Lower bounds from smaller clusters, for charges (+4, −1, −1, −2) of masses (∞, 5, 1, 1)

Four point charges move in continuous three-dimensional space, with H = Σ pᵢ²/2mᵢ + Σᵢ<ⱼ qᵢqⱼ/rᵢⱼ and ħ = 1. Particles 1 to 4 have charges +4, −1, −1, −2 and masses ∞, 5, 1, 1. E is the bottom of the spectrum. Labels such as 12 name groups of particles. Bound E by splitting H.

Bounds are rounded outwards (lower ones down, upper ones up). Gaps, and percentages of them, come from the printed numbers.

If H is split into pieces, E is at least the sum of their ground energies. An attraction −g/r with kinetic energy νk²/2, where the momentum k is conjugate to the separation, has the ground energy −g²/(2ν). An isolated pair has ν = 1/mᵢ + 1/mⱼ:
attracting pairs | g | ν | energy alone
12 | 4 | 0.2 | −40
13 | 4 | 1 | −8
14 | 8 | 1 | −32

Drop the repulsions (23, 24, 34) and divide each particle's kinetic energy equally among its attractions. Rounded down, the pairs get ν₁₂ = 0.2; ν₁₃ = ν₁₄ = 1, so E ≥ −½[16/0.2 + 16/1 + 64/1] = −80.00. Letting each k mix in the other particles' momenta was found to gain under 2%.

A triple can also keep part of a repulsion. Each takes a positive part of the kinetic form, which fixes its three ν (rounded here, with their shares of the isolated values; the rest of each is spent in triples that lack that pair). Its energy is at least inf (hφ)/φ for its Hamiltonian h and any φ > 0 (Barta). Here log φ is a polynomial of 255 terms in compactified distances, and Bernstein expansions verify the infimum. With optimized shares:
123: potential −0.44/r₁₂ − 1.2/r₁₃ + 1/r₂₃, with ν₁₂ = 0.02251 (11%), ν₁₃ = 0.16986 (17%), ν₂₃ = 0.17791 (15%). Its pair 12 alone would have −4.300, and the triple is above −4.475.
124: potential −3.56/r₁₂ − 6.4/r₁₄ + 2/r₂₄, with ν₁₂ = 0.1775 (89%), ν₁₄ = 0.7650 (77%), ν₂₄ = 0.9342 (78%). Its pair 12 alone would have −35.70, and the triple is above −49.879.
134: potential −2.8/r₁₃ − 1.6/r₁₄ + 2/r₃₄, with ν₁₃ = 0.8238 (82%), ν₁₄ = 0.2349 (23%), ν₃₄ = 0.9191 (46%). Its pair 14 alone would have −5.449, and the triple is above −6.028.
So E ≥ −4.475 − 49.879 − 6.028 ≥ −60.39.

From above, 200 correlated Gaussians give E ≤ −60.14, in ball arithmetic. Relative to that energy:
pieces | E ≥ | gap | seconds
pairs, equal shares | −80.00 | 33% | –
triples | −60.39 | 0.42% | 54
Thus −60.39 ≤ E ≤ −60.14, from the row for triples. Triples close 99% of the gap that pairs leave.

The rest is uncertified. The triples' own trial energies add up to −60.22, so up to about 68% of their gap comes from bounding them, and the rest from the splitting. With the repulsions dropped, the best triples would give about −80.0. In the Gaussian state the repulsion is 1.38 (23), 11.2 (24) and 2.52 (34), or 76% of the pairs' gap of 19.86. Each triple's mean in that state exceeds its bound. The last column is the loss, relative to |E|, of the best splitting without that triple and its copies.
triple | mean | excess, over all copies | loss without it
123 | −4.426 | 0.049 | 3.4%
124 | −49.760 | 0.119 | 21%
134 | −5.957 | 0.071 | 6.5%

The relaxations' optimal ⟨1/r⟩, beside the Gaussian state's:
pairs | coupling | triples' optimum | Gaussians
12 | −4 | 19 | 19.4
13 | −4 | 1.5 | 1.41
14 | −8 | 6.5 | 6.52
23 | +1 | 1.4 | 1.38
24 | +2 | 5.5 | 5.58
34 | +2 | 1.3 | 1.26